Quantum free energy of scalar vibrations on a three-dimensional net with coordination 3, 4 and 7 at T = 1/4

The infinite net has sites A, B and C in each cell (r₁,r₂,r₃). The bonds are A–A(0,0,1), A–B, A–B(−1,0,0), A–C, A–C(−1,0,0), A–C(0,−1,0), B–B(0,0,1) and their translates, where a bare letter means cell 0. Each site has one displacement u, with mass 1 on A, C and 4 on B. Bonds have energy ½κ(u − u′)², with κ = 1 on every bond. With ħ and Boltzmann's constant 1, bound W, the excess of the quantum over the classical free energy per mode.

Bounds are rounded outwards (lower ones down, upper ones up), and the gaps between them come from the printed numbers.

W is the mean of g = T ln(sinh y/y), y = 2√x, over the eigenvalues x = ω² of D, the matrix of force constants with each row divided by the mass of its site. As a sum of T ln(1 + x/ν²) over Matsubara frequencies ν, g(x) has derivatives of alternating sign. The absolute entries of D map the site weights (4, 1, 2) to (44, 7/2, 18), at most 11 times as much, so x ≤ 11.

Site A has two springs to mass 4 and five springs to mass 1, so Dᵢᵢ = 7 and (D²)ᵢᵢ = 7² + 2×1/4 + 5×1 = 109/2.
Site B has two springs to mass 4 and two springs to mass 1, so Dᵢᵢ = 1 and (D²)ᵢᵢ = 1² + 2×1/16 + 2×1/4 = 13/8.
Site C has three springs to mass 1, so Dᵢᵢ = 3 and (D²)ᵢᵢ = 3² + 3×1 = 12.

For k = 0, 1, …, the moments mₖ = ⟨xᵏ⟩ begin 1, 11/3, 545/24, 4123/24, 538595/384, 4559423/384, 315713797/3072. The means of (11 − x)xᵏ begin 22/3, 141/8, 78, 62351/128, 682561/192, 85515427/3072.

A Gauss, Radau or Lobatto rule replaces the spectrum by a few weighted nodes with the same moments up to order K, fixing none, one or both ends of x's range as nodes. The others are the roots of a polynomial that is orthogonal under the weight which vanishes at those ends. The rule integrates a Hermite interpolant of g, whose remainder has one sign, so rules with a node at 0 give lower bounds and the others upper bounds.
K = 1: Lobatto gives (2/3) g(0) + (1/3) g(11), so W ≥ 0.337.
   Gauss gives g(11/3), so W ≤ 0.449.
K = 2: Radau gives (667/1635) g(0) + (968/1635) g(545/88), so W ≥ 0.396.
   Radau gives 0.8531 g(423/176) + (667/4539) g(11) ≈ 0.272 + 0.149, so W ≤ 0.421.
K = 3: Lobatto gives 0.3046 g(0) + 0.60576 g(208/47) + 0.08962 g(11) ≈ 0 + 0.31457 + 0.09070, so W ≥ 0.4052.
   Gauss, from the roots of 5336x² − 50992x + 65799, gives 0.67151 g(1.5379) + 0.328494 g(8.01836) ≈ 0.14634 + 0.26577, so W ≤ 0.4122.
K = 4: Radau, from the roots of 350928x² − 3814600x + 7182737, gives 0.1622 g(0) + 0.56615 g(2.4231) + 0.271676 g(8.44693) ≈ 0 + 0.18152 + 0.22817, so W ≥ 0.4096.
   Radau, from the roots of 802896x² − 6750544x + 7684425, gives 0.6208 g(1.358) + 0.3411 g(7.050) + 0.038094 g(11) ≈ 0.1213 + 0.2514 + 0.0386, so W ≤ 0.4113.

Gaps are relative to the last row's midpoint, W ≈ 0.411, and some odd K are skipped.
K | W ≥ | W ≤ | gap/W
5 | 0.41020 | 0.41072 | 0.13%
6 | 0.41043 | 0.41061 | 0.044%
7 | 0.410480 | 0.410538 | 0.014%
8 | 0.410513 | 0.410530 | 0.0041%
10 | 0.4105226 | 0.4105246 | 0.00049%
12 | 0.41052339 | 0.41052363 | 5.8×10⁻⁵%
These rules and 16 exact moments took 0.1 s. The Wigner–Kirkwood series begins 11/18 − 109/216 + 1178/1215 − 107719/45360 ≈ −1.299, with growing terms from the second on. Over a range of T, K = 8 gives:
T | W ≥ | W ≤
1 | 0.145715 | 0.145716
1/2 | 0.261622 | 0.261623
1/4 | 0.410513 | 0.410530
1/8 | 0.55517 | 0.55565
1/16 | 0.6680 | 0.6701

The derivatives of √x and ln x alternate too, so the K = 12 rules put the zero-point energy per mode at 0.8683 ≤ ⟨ω⟩/2 ≤ 0.8705. For the classical free energy T⟨ln(ω/T)⟩ they give only the upper bound 0.4564, since the lower rule has a node at ω = 0.